How much charge puts NeH¹⁰⁺'s 3dδ level at −7.03125?

An electron in ℝ³ has H = −½Δ − λ(10/r_A + 1/r_B) in atomic units, with A and B fixed 0.8 apart. 3dδ is the lowest level with axial angular momentum 2. We enclose the coupling λ at which its energy is −7.03125.

Bounds are rounded outwards (lower ones down, upper ones up), and the denominator ⟨P·WP⟩ is rounded down. Gaps come from the printed bounds.

Put ξ = (r_A+r_B)/0.8, η = (r_B−r_A)/0.8 and ψ = (x+iy)²e^(−1.5ξ)P(ξ,η), with AB along z. Times 2r_Ar_B, the equation becomes LP = λWP, with W = 8.8ξ + 7.2η ≥ 1.6 and
LP = −(ξ²−1)(P_ξξ − 3P_ξ) − 6ξ(P_ξ − 1.5P) − (1−η²)(P_ηη − 2.25P) + 6ηP_η.
L is symmetric for the weight [(ξ²−1)(1−η²)]²e^(−3ξ), under which ξ and η are independent, with ⟨ξ⟩ = 47/21, ⟨ξ²⟩ = 115/21, ⟨η²⟩ = 1/7, ⟨η⁴⟩ = 1/21, ⟨η⁶⟩ = 5/231, ⟨η⁸⟩ = 5/429 and ⟨η¹⁰⟩ = 1/143.

λ is the lowest eigenvalue of this problem, and Temple's bound needs a floor ρ under the second. The values of 1/λ are the eigenvalues of the attraction relative to −½Δ + 7.03125. For one charge Z they are (4/15)Z times 1/3 (once), 1/4, 1/5, …, from hydrogen's levels at m = 2. By Weyl's inequality, the sum's second is at most A's second plus B's first. So 1/λ₂ ≤ (8/3)(1/4) + (4/15)(1/3), and ρ = 45/34 will do. Adding the two top ones already gives λ ≥ 45/44.

L acts as
L(1) = 2.25 + 9ξ − 2.25η²,
L(η) = 8.25η + 9ξη − 2.25η³,
L(η²) = −2 + 16.25η² + 9ξη² − 2.25η⁴,
L(η³) = −6η + 26.25η³ + 9ξη³ − 2.25η⁵,
so P = 3 + 4η + 3η² + η³ has LP = 0.75 + 27ξ + 27η + 36ξη + 42η² + 27ξη² + 17.25η³ + 9ξη³ − 6.75η⁴ − 2.25η⁵ and WP = 26.4ξ + 21.6η + 35.2ξη + 28.8η² + 26.4ξη² + 21.6η³ + 8.8ξη³ + 7.2η⁴.
Then ⟨P·LP⟩/⟨P·WP⟩ ≈ 341.1857/325.1962, the mean, is between 1.04916 and 1.04917, so λ ≤ 1.04917. The residual f = LP − 1.05WP is
0.75 − 0.72ξ + 4.32η − 0.96ξη + 11.76η² − 0.72ξη² − 5.43η³ − 0.24ξη³ − 14.31η⁴ − 2.25η⁵.
Averaged over η, f² is about 4.717 − 3.657ξ + 0.8460ξ², and its exact coefficients give ⟨f²⟩ ≤ 1.17. The variance is at most ⟨f²/W⟩/⟨P·WP⟩, and W ≥ 1.6 puts that under 1.17/(1.6×325.1962) ≤ 0.00225. Temple's bound, mean − variance/(ρ − mean), is λ ≥ 1.04916 − 0.00225/(45/34 − 1.04917) ≥ 1.0409.

Goerisch's device recovers what W ≥ 1.6 wastes: for any polynomial w, ⟨f²/W⟩ ≤ 2⟨fw⟩ − ⟨Ww²⟩ + ⟨(f−Ww)²⟩/1.6. From 0.732 at w = 0, the best w of degrees (0,1) in ξ and η gives 0.686 (λ ≥ 1.04147), (1,2) gives 0.477 (λ ≥ 1.04381), (1,4) gives 0.0901 (λ ≥ 1.04815), (2,6) gives 0.0649 (λ ≥ 1.04843) and (4,8) gives 0.0598 (λ ≥ 1.04848).

At w = 0, dropping any term but the 3 from 3 + 4η + 3η² + η³ leaves only λ ≤ 1.12 without 4η, [0.54, 1.07] without 3η² and [0.990, 1.051] without η³.

Lehmann's method maximizes Temple's bound over all P of given degrees in ξ and η, still with ρ = 45/34. The small w has the same degrees as P, and the large w, which the gap refers to, one more in ξ and two more in η. Each row raises whichever degree turns out to help more.
degrees | λ ≥ (small w) | λ ≥ (large w) | λ ≤ | gap/λ | time
(0,0) | none | 0.945 | 1.121 | 17% | 3 ms
(0,1) | 0.929 | 1.036 | 1.059 | 2.2% | 5 ms
(0,2) | 1.0317 | 1.0465 | 1.0498 | 0.31% | 8 ms
(0,3) | 1.04536 | 1.04844 | 1.04911 | 0.064% | 10 ms
(1,3) | 1.04818 | 1.04876 | 1.04899 | 0.022% | 30 ms
(1,4) | 1.048719 | 1.048901 | 1.048957 | 0.0053% | 40 ms
(2,4) | 1.048888 | 1.048937 | 1.048952 | 0.0014% | 70 ms
(2,5) | 1.0489211 | 1.0489431 | 1.0489506 | 0.00072% | 0.1 s
(3,5) | 1.0489444 | 1.0489486 | 1.0489502 | 0.00015% | 0.2 s

By scaling, charges 10 and 1 at the distance 0.8λ have the energy (−7.03125)/λ². By the virial theorem, distance times energy falls as they part, so NeH¹⁰⁺ at 0.8 has 3dδ above (−7.03125)/1.048948 ≥ −6.704.